Weighted Anderson clusters for the spin-(½, 2, 2) Heisenberg AB₂ chain

Each cell n ∈ ℤ has spins aₙ, bₙ and cₙ of lengths ½, 2 and 2 (ħ = 1), and

H = Σₙ [aₙ·bₙ + aₙ·cₙ + bₙ·aₙ₊₁ + cₙ·aₙ₊₁].

Bound the ground-state energy per cell, e, by sharing each coupling among its copies in a finite cluster, equally and then optimally.

Gaps and percentage ranges come from the printed, rounded bounds, and the ranges are rounded outwards (lower ends down, upper ends up). A tiny safety margin can put a bound just below a level that is a round number.

If the translates of K add up to H, then e is at least K's lowest level. All bounds are verified and rounded outwards. On the consecutive sites a₁, b₁, c₁, a₂, b₂, c₂ (written a₁…c₂), equal shares give

K = (1/2) (a₁·b₁ + a₂·b₂ + a₁·c₁ + a₂·c₂) + b₁·a₂ + c₁·a₂.

The lowest sectors of K begin at −3.968 for total spin 4 (57 multiplets), −4.192 for 5 (41), −4.420 for 6 (25) and −4.6521 for 7 (13). So e ≥ −4.653.

The lowest multiplet has ⟨a₁·b₁⟩ = −1.25 and ⟨a₂·b₂⟩ = −1.01; ⟨a₁·c₁⟩ = −1.25 and ⟨a₂·c₂⟩ = −1.01. To first order, moving part of a positive coupling to a copy with a higher mean raises the level. Optimizing and rounding gives

K = a₂·b₂ + a₂·c₂ + b₁·a₂ + c₁·a₂.

The lowest sectors of K begin at −3.500 for total spin 5, −4.000 for 6, −4.50000 for 7 and −4.50000 for 8. So e ≥ −4.50001. These shares leave a₁ out altogether.

Matrix-product states of bond dimension χ give e ≤ −4.392 (χ = 2) and −4.485 (χ = 4 to 48). For 7 of the 11 clusters tried, picked by their results, the table has the lower bound with equal shares, that level's total spin, and the bound with optimized shares. A gap is the distance to −4.485 as a fraction of |e| ≈ 4.485.

cluster | spins | states | equal shares | total spin | gap | optimized | gap | time
a₁…a₂ | 4 | 100 | −5 | 3 | 11% | −5 | 11% | 0.01 s
a₁…b₂ | 5 | 500 | −4.856 | 5 | 8.3% | −4.854 | 8.2% | 0.02 s
c₁…a₃ | 5 | 500 | −4.856 | 5 | 8.3% | −4.854 | 8.2% | 0.02 s
b₁…c₂ | 5 | 1250 | −4.50001 | 15/2 | 0.33% | −4.50001 | 0.33% | 0.01 s
a₁…c₂ | 6 | 2500 | −4.653 | 7 | 3.7% | −4.50001 | 0.33% | 0.05 s
b₁…b₃ | 7 | 12500 | −4.59101 | 9 | 2.4% | −4.500 | 0.33% | 0.2 s
a₁…b₃ | 8 | 25000 | −4.662 | 17/2 | 3.9% | −4.500 | 0.33% | 0.8 s

So −4.500 ≤ e ≤ −4.485. The lower bound comes from the row a₁…b₃, whose shares are listed below. The cluster a₁…b₂, which cuts b₀·a₁, c₀·a₁ on the left and a₂·c₂, b₂·a₃ on the right, leaves an optimized gap of 0.369, which is 25 times the 0.01501 of b₁…c₂, which cuts a₁·b₁, a₁·c₁ on the left and b₂·a₃, c₂·a₃ on the right. On a₁…c₂ optimizing gains 0.15299. With the rest kept equal, reweighting aₙ·bₙ alone recovers 21% of the unrounded gain; aₙ·cₙ alone, 21% (separate gains need not add up).

On a₁…b₃, the rounded shares below, listed from left to right, prove e ≥ −4.500. At the optimum, some state of the lowest level gives all copies of a term one mean. The means are uncertified.

term | copies' means at equal shares | new shares | common mean at the optimum | trial state
aₙ·bₙ | −1.14, −1.04, −1.08 | 0, 0.99, 0.01 | −1.125 | −1.121
aₙ·cₙ | −1.34, −1.13 | 0, 1 | −1.128 | −1.121
bₙ·aₙ₊₁ | −1.14, −1.21 | 0.98, 0.02 | −1.123 | −1.121
cₙ·aₙ₊₁ | −1.13, −1.20 | 0.98, 0.02 | −1.123 | −1.121

The classical energy is −4, so fluctuations deepen it by 12.1 to 12.5%. Linear spin-wave theory gives −4.4844, above [−4.500, −4.485].

With coupling J on cₙ·aₙ₊₁, the cluster a₁…c₂ has these rounded best shares. The upper bounds use χ ≤ 16.

J | equal-share bound | shares of aₙ·bₙ | aₙ·cₙ | e ≥ | e ≤
0.25 | −3.835 | 0, 1 | 0, 1 | −3.723 | −3.708
0.5 | −4.087 | 0, 1 | 0, 1 | −3.966 | −3.951
1.5 | −5.274 | 0, 1 | 0, 1 | −5.085 | −5.068
2 | −5.930 | 0, 1 | 0, 1 | −5.707 | −5.686